A particle in a polyiamond of nine triangles

▲A ·· ▲B ··
▼C ▲D ▼E ▲F
▲G ▼H ▲I ··

These equilateral triangles of side 1 are joined along their common edges. Bound the lowest eigenvalue λ₁ of the continuum −∇² with hard walls. How much must be known about the higher levels?

Bounds are rounded outwards (lower ones down, upper ones up), and the tabulated levels μ are rounded down and Ritz values up. Gaps come from the printed bounds.

The area is 9√3/4, so Faber–Krahn gives λ₁ ≥ 4.662. Along the three lattice directions, chord lengths ℓ are at most (3, 3, 2) in D and H; (3, 2, 2) in E; (3, 2, 1) in B, C, G and I. Each chord costs at least π²/ℓ², |∇ψ|² is 2/3 of the three squared derivatives' sum, and no triangle, listed or not, has a smaller Σ1/ℓ² than the first, so λ₁ ≥ (2π²/3)(1/9 + 1/9 + 1/4) ≥ 3.107.

Crouzeix–Raviart functions are linear on each triangle and match only at edge midpoints. Their lowest level μ obeys μu = 16u − 4s, where s sums u over the other edges of an edge's two triangles. By Collatz–Wielandt, the largest s/u for any positive u on the 8 inner edges bounds μ from below:

edge | u | s | s/u ≤
AC | 9 | 24 | 2.667
BE | 16 | 30 + 16 = 46 | 2.875
CD | 24 | 9 + 30 + 30 = 69 | 2.875
DE | 30 | 16 + 24 + 30 + 16 = 86 | 2.867
DH | 30 | 24 + 30 + 16 + 16 = 86 | 2.867
EF | 16 | 16 + 30 = 46 | 2.875
GH | 16 | 30 + 16 = 46 | 2.875
HI | 16 | 30 + 16 = 46 | 2.875

So μ ≥ 16 − 4×23/8 = 9/2, from BE, CD, EF, GH and HI. Liu's bound 1/λ₁ ≤ 1/μ + (0.1893h)² allows for what such functions miss on triangles of side h. With h = 1 it gives λ₁ ≥ 3.875. From above, take a continuous piecewise linear ψ with these values on the lattice with h = 1/2, where dots lie on the wall:

     ·       ·
   ·   ·   ·   ·
 ·   4   ·   8   ·
   ·  12  15   8   ·
     ·  15   ·   ·   ·
   ·   8   8   ·
 ·   ·   ·   ·   ·

With Σψ² = 866 and Σψψ′ = 1241 over neighbouring pairs, λ₁ ≤ 32(2598 − 1241)/(2598 + 1241) ≤ 11.32. On finer meshes, the same two methods give:

h | edges | μ | lower | upper | gap/upper | time
1/2 | 43 | 6.59 | 6.22 | 11.32 | 45% | 9 ms
1/4 | 194 | 7.522 | 7.397 | 9.099 | 19% | 20 ms
1/8 | 820 | 7.906 | 7.871 | 8.499 | 7.4% | 40 ms
1/16 | 3368 | 8.0627 | 8.053 | 8.299 | 3.0% | 0.2 s (also bounding λ₂ to λ₅)

The finest mesh also proves λ₂ ≥ ρ = 14. For a normalized trial state u of energy Λ < ρ and a field σ with div σ = −Λu, let η² = ∫|σ − ∇u|². Lehmann–Goerisch gives 1/λ₁ ≤ 1/Λ + ρη²/(Λ²(ρ − Λ)).

degree | triangles | η² | lower | upper Λ | gap/upper | time
2 | 36 | 0.45 | 7.48 | 8.49 | 12% | 10 ms
4 | 36 | 0.1124 | 7.97 | 8.2437 | 3.3% | 20 ms
2 | 96, graded | 0.079 | 8.05 | 8.247 | 2.4% | 20 ms
4 | 156, graded | 0.00055 | 8.1733 | 8.1747 | 0.017% | 40 ms

Keep degree 4 without grading, whose lowest Ritz values are 8.244, 14.11, 17.55 and 25.00. With n states, ρ must bound level n + 1 and exceed the n-th of these.

n | source of ρ | ρ | λ₁ ≥ | gap/8.244
1 | two equal discs (Krahn–Szegő) | 9.32 | 7.37 | 11%
1 | h = 1/2 | 11.4 | 7.85 | 4.8%
1 | h = 1/4 | 13.2 | 7.95 | 3.6%
1 | h = 1/16 | 14.0 | 7.97 | 3.3%
2 | h = 1/16 | 17.3 | 8.03 | 2.6%
4 | h = 1/16 | 28.7 | 8.08 | 2.0%